Bounds on the charge dispersion of a superconducting island with Josephson energy −5 cos φ + 0.4 cos 2φ − 0.4 cos 3φ

A superconducting island has H = 4(n − g)² + V in units of its charging energy e²/2C, with V = −5 cos φ + 0.4 cos 2φ − 0.4 cos 3φ. The phase φ has period 2π, and n = −i d/dφ counts Cooper pairs, with no cut-off. The offset charge is g. V has a local minimum of −5.00 at φ = 0; a local maximum of 5.80 at φ = π. Bound the charge dispersion, Δ, which is the ground energy at g = ½ minus that at g = 0.

Bounds, including derived ones, are rounded outwards (lower ones down, upper ones up). Percentages and the relative width of Δ's interval come from the printed numbers, and keep two significant digits.

Gauging g away makes ψ periodic at g = 0 and antiperiodic at g = ½. Let E₀ be the lowest periodic level, and E₊ and E₋ the lowest even and odd antiperiodic ones, so that Δ = min(E₊, E₋) − E₀. In z = cos φ, V = −1.6z³ + 0.8z² − 3.8z − 0.4. Each of these states has the sign of a known function G, so μₜ = ∫zᵗ Gψ dφ are moments of a positive measure (Handy and Bessis). Write (H − E)Gh = GR, with primes for d/dz. Then ∫GRψ = 0 for h = zᵗ is their recursion, and their Hankel minors are nonnegative.
For E₀, with G = 1 and μ₀ = 1:
  R = (4z² − 4)h″ + 4zh′ + (−1.6z³ + 0.8z² − 3.8z − 0.4 − E)h
  −1.6μₜ₊₃ + 0.8μₜ₊₂ − 3.8μₜ₊₁ + [0.4(10t² − 1) − E]μₜ − 4t(t − 1)μₜ₋₂ = 0
  μ₃ = −0.25 − 0.625E − 2.375μ₁ + 0.5μ₂
  μ₄ = (−2 − 5E + 17μ₁ − 10Eμ₁ − 34μ₂)/16
  μ₅ = (−286 + 85E + 395μ₁ − 20Eμ₁ + 480μ₂ − 40Eμ₂)/64
  μ₂μ₄ − μ₃² = (−4 − 20E − 25E² − 76μ₁ − 190Eμ₁ + 8μ₂ + 20Eμ₂ − 361μ₁² + 220μ₁μ₂ − 40Eμ₁μ₂ − 152μ₂²)/64 ≥ 0
For E₊, with G = cos(φ/2) and μ₀ = 1:
  R = (4z² − 4)h″ + (8z − 4)h′ + (−1.6z³ + 0.8z² − 3.8z + 0.6 − E)h
  −1.6μₜ₊₃ + 0.8μₜ₊₂ − 3.8μₜ₊₁ + [0.2(20t² + 20t + 3) − E]μₜ − 4tμₜ₋₁ − 4t(t − 1)μₜ₋₂ = 0
  μ₃ = 0.375 − 0.625E − 2.375μ₁ + 0.5μ₂
  μ₄ = (−37 − 5E + 67μ₁ − 10Eμ₁ − 34μ₂)/16
  μ₅ = (−451 + 85E + 175μ₁ − 20Eμ₁ + 840μ₂ − 40Eμ₂)/64
  μ₂μ₄ − μ₃² = (−9 + 30E − 25E² + 114μ₁ − 190Eμ₁ − 172μ₂ + 20Eμ₂ − 361μ₁² + 420μ₁μ₂ − 40Eμ₁μ₂ − 152μ₂²)/64 ≥ 0
For E₋, with G = sin(φ/2) and μ₀ = 1:
  R = (4z² − 4)h″ + (8z + 4)h′ + (−1.6z³ + 0.8z² − 3.8z + 0.6 − E)h
  −1.6μₜ₊₃ + 0.8μₜ₊₂ − 3.8μₜ₊₁ + [0.2(20t² + 20t + 3) − E]μₜ + 4tμₜ₋₁ − 4t(t − 1)μₜ₋₂ = 0
  μ₃ = 0.375 − 0.625E − 2.375μ₁ + 0.5μ₂
  μ₄ = (43 − 5E + 67μ₁ − 10Eμ₁ − 34μ₂)/16
  μ₅ = (−291 + 85E + 815μ₁ − 20Eμ₁ + 840μ₂ − 40Eμ₂)/64
  μ₂μ₄ − μ₃² = (−9 + 30E − 25E² + 114μ₁ − 190Eμ₁ + 148μ₂ + 20Eμ₂ − 361μ₁² + 420μ₁μ₂ − 40Eμ₁μ₂ − 152μ₂²)/64 ≥ 0

An h with R > 0 contradicts this, and so excludes E. For G = 1 and E = −2.086,
  h = z⁵ + 5z⁴ + 11z³ + 43.8z² + 186z + 208.3
  h′ = 5z⁴ + 20z³ + 33z² + 87.6z + 186
  h″ = 20z³ + 60z² + 66z + 87.6
  R = −1.6z⁸ − 7.2z⁷ − 17.4z⁶ + 21.406z⁵ + 24.07z⁴ − 16.374z³ − 5.5132z² + 2.056z + 0.7938
R is positive for −1 < z < 1, with minimum 0.21 at z ≈ 0.546. As h > 0 too, the local energy E + R/h exceeds E, and E₀ > −2.086 (Barta).
For G = 1 and E = −2.08,
  h = −z⁵ − 5z⁴ − 11z³ − 44z² − 187z − 208.9
  h′ = −5z⁴ − 20z³ − 33z² − 88z − 187
  h″ = −20z³ − 60z² − 66z − 88
  R = 1.6z⁸ + 7.2z⁷ + 17.4z⁶ − 21.08z⁵ − 22.6z⁴ + 17.36z³ + 5.56z² − 4.34z + 1.048
R is positive for −1 < z < 1, with minimum 0.16 at z ≈ −0.796. Here h < 0, so the local energy E + R/h is below E, and E₀ < −2.08.
For G = cos(φ/2) and E = −2.003,
  h = z⁵ + 7z⁴ + 20z³ + 45z² + 289z + 583.3
  h′ = 5z⁴ + 28z³ + 60z² + 90z + 289
  h″ = 20z³ + 84z² + 120z + 90
  R = −1.6z⁸ − 10.4z⁷ − 30.2z⁶ + 40.003z⁵ + 55.821z⁴ − 53.02z³ − 10.425z² + 7.727z + 2.3299
R is positive for −1 < z < 1, with minimum 0.068 at z ≈ 0.705. Also h > 0, so E₊ > −2.003.
For G = cos(φ/2) and E = −2,
  h = −z⁵ − 6z⁴ − 18z³ − 40z² − 258z − 519.3
  h′ = −5z⁴ − 24z³ − 54z² − 80z − 258
  h″ = −20z³ − 72z² − 108z − 80
  R = 1.6z⁸ + 8.8z⁷ + 27.8z⁶ − 50.2z⁵ − 26.4z⁴ + 41.68z³ + 4.96z² − 9.46z + 1.82
R is positive for −1 < z < 1, with minimum 0.24 at z ≈ 0.291. Here h < 0, so the local energy E + R/h is below E, and E₊ < −2.
Together these prove 0.077 < E₊ − E₀ < 0.086. The table has the best bounds found as more moments are used, each with an exactly checked h. Diagonalization guides the search for E.

moments up to | E₀ | E₊ | E₋ | Δ | seconds
z⁴ | [−3.4, −0.3] | [−2.8, −1.2] | [0.5, 2.91] | ≤ 2.2 | 0.09
z⁶ | [−2.21, −1.95] | [−2.06, −1.958] | [2.26, 2.51] | ≤ 0.252 | 0.1
z⁸ | [−2.0852, −2.0812] | [−2.0023, −2.0006] | [2.4081, 2.4101] | [0.0789, 0.0846] | 0.2
z¹⁰ | [−2.083236, −2.083168] | [−2.001360, −2.001344] | [2.409315, 2.409351] | [0.081808, 0.081892] | 0.2

The last interval for Δ has a width of 0.0010 times its midpoint. At g = ½ the ground state is even about φ = 0 in this gauge, and the first excitation energy lies in [4.410659, 4.410711].

The same method gives Δ as the capacitance is scaled, with V and the unit of energy kept. The semiclassical estimate is 2ω exp(−S)/√(eπ), where ω is a well's harmonic quantum and S the action under the barrier at ω/2 above the minimum.

factor | Δ | ω | S | estimate | against the nearer bound
0.5 | [0.541806, 0.541823] | 10.58 | 1.668 | 1.37 | 150% above
1 | [0.081808, 0.081892] | 7.483 | 3.317 | 0.186 | 130% above
2 | [0.0056335, 0.0056375] | 5.292 | 5.796 | 0.0110 | 95% above
3 | [0.0007244481, 0.0007244496] | 4.320 | 7.735 | 0.00129 | 78% above